Ten bosons on Haldane's sphere at 2l = 9 with Coulomb repulsion

N = 10 bosons share the 10 orbitals of one Landau level on a sphere, a finite shell with l = 9/2. That is one flux quantum above the value 2l = N − 2 of the Moore–Read ν = 1 state. With n_m the number of pairs of angular momentum 2l − m (m even), and Haldane's pseudopotentials V_m as coefficients,
H = 0.9762 n₀ + 0.3867 n₂ + 0.2999 n₄ + 0.2654 n₆ + 0.2508 n₈.
These are the rounded values for 1/r (in units of e²/εℓ) in the n = 0 Landau level, with r the chord in magnetic lengths ℓ and radius √(9/2). There is no neutralizing background. Bound the ground-state energy E.

Bounds are rounded outwards (lower ones down, upper ones up), and the certificate's constant down. Gaps come from the printed numbers, and the shares of the excess are rounded to sum to 100%.

The 5 numbers n_m ≥ 0 sum to 45. Spread evenly over the pair states they give 24.76, the mean energy of all 92,378 states. The occupations 3000050002 of the L_z orbitals give E ≤ 20.63. An unrestricted condensate (90 ms) gives E ≤ 21.62. The best vector in 2,934 occupation states (0.1 s) gives E ≤ 18.66. Gaps to the best upper bound are given as shares of the 6.10 gained below that mean.

Minimizing ⟨H⟩ over mean n_m, under conditions that every state obeys, bounds E from below. The rank-k density multipole has the square G_k = 10 + 2 Σ R_k(m) n_m ≥ 0, where the 6j symbol in R_k(m) = 10(−1)^m{9/2 9/2 9−m; 9/2 9/2 k} makes it a polynomial in x = (9 − m)(10 − m)/49.5 − 1: R₁ = x, R₂ = (99 x² + 2 x − 33)/64.
With G₁ alone, the minimum 15.59 has n₂ = 315/13 and n₄ = 270/13, where R₁ ≈ 0.131, −0.394 and G₁ = 0. Dually, with rounded multipliers, every V_m ≥ 0.3649 + 0.1653 R₁, and Σ R_k n_m ≥ −5, so E ≥ 45·0.3649 − 5·0.1653 ≥ 15.59.
With G₁ and G₂ alone, the minimum 16.89 has n₀ ≈ 1.68, n₂ ≈ 32.25 and n₈ = 365/33, where R₂ ≈ 0.545, −0.485, 0.879 and G₁ = G₂ = 0. Dually, again with rounded multipliers, every V_m ≥ 0.4558 + 0.4581 R₁ + 0.2668 R₂, so E ≥ 45·0.4558 − 5·0.7249 ≥ 16.88.
With G₁, …, G₃ alone, the minimum 17.79 has n₀ ≈ 3.78, n₂ ≈ 26.20, n₆ ≈ 14.24 and n₈ = 17/22, where R₃ ≈ 0.294, −0.261, 0.092, −0.758 and G₁ = G₂ = G₃ = 0.
Each row gives the bound, and the multipole that its minimum violates most, both from unrounded n_m.
conditions | E ≥ | gap | worst multipole | time
G_k, k ≤ 1 | 15.59 | 50% | G₂ = −25 | <1 ms
G_k, k ≤ 2 | 16.89 | 29% | G₃ = −23 | <1 ms
G_k, k ≤ 3 | 17.79 | 14% | all ≥ 0 | <1 ms
Onsager's choice, subtracting the potential's own multipole expansion, gives 16.87 (gap 29%).

A rounded certificate for the full linear program subtracts
0.204 G₁ + 0.128 G₂ + 0.04 G₃
from H, leaving the constant −3.7200 and pair energies ≥ 0.4778. So E ≥ 45·0.4778 − 3.7200 ≥ 17.78. The best trial state's excess of 0.88 over that sits, by unrounded values, in G₃ (37%), G₂ (31%), n₄ (19%) and G₁ (11%), with the other 2% in smaller terms. The unrounded certificate, which isn't printed, proves the stronger 17.79.

In all, 17.79 ≤ E ≤ 18.66, with the lower bound from the unrounded certificate.

The mean n_m at each optimum, and the structure factor from all the unrounded n_m (uncertified):
m | x | spread evenly | linear program | best trial
0 | 0.82 | 15.55 | 3.78 | 5.65
2 | 0.13 | 12.27 | 26.20 | 20.18
4 | −0.39 | 9.00 | 0 | 8.21
6 | −0.76 | 5.73 | 14.24 | 8.52
8 | −0.96 | 2.45 | 0.77 | 2.44
G_k/10 for k = 1, …, 9, linear program: 0, 0, 0, 1.39, 4.55, 2.01, 0.83, 2.44, 1.97.
Best trial: 0.05, 0.21, 0.81, 1.75, 2.74, 2.13, 1.77, 2.09, 1.98.

Adding ⟨H⟩ ≤ 18.66 and extremizing each quantity proves that every ground state has 3.77 ≤ ⟨n₀⟩ ≤ 5.94, 16.27 ≤ ⟨n₂⟩ ≤ 26.56, 6.75 ≤ ⟨G₅⟩ ≤ 46.72 and G₁ ≤ 4.23. As L(L + 1) = 24.75 G₁, its angular momentum is L ≤ 9, out of a possible 45.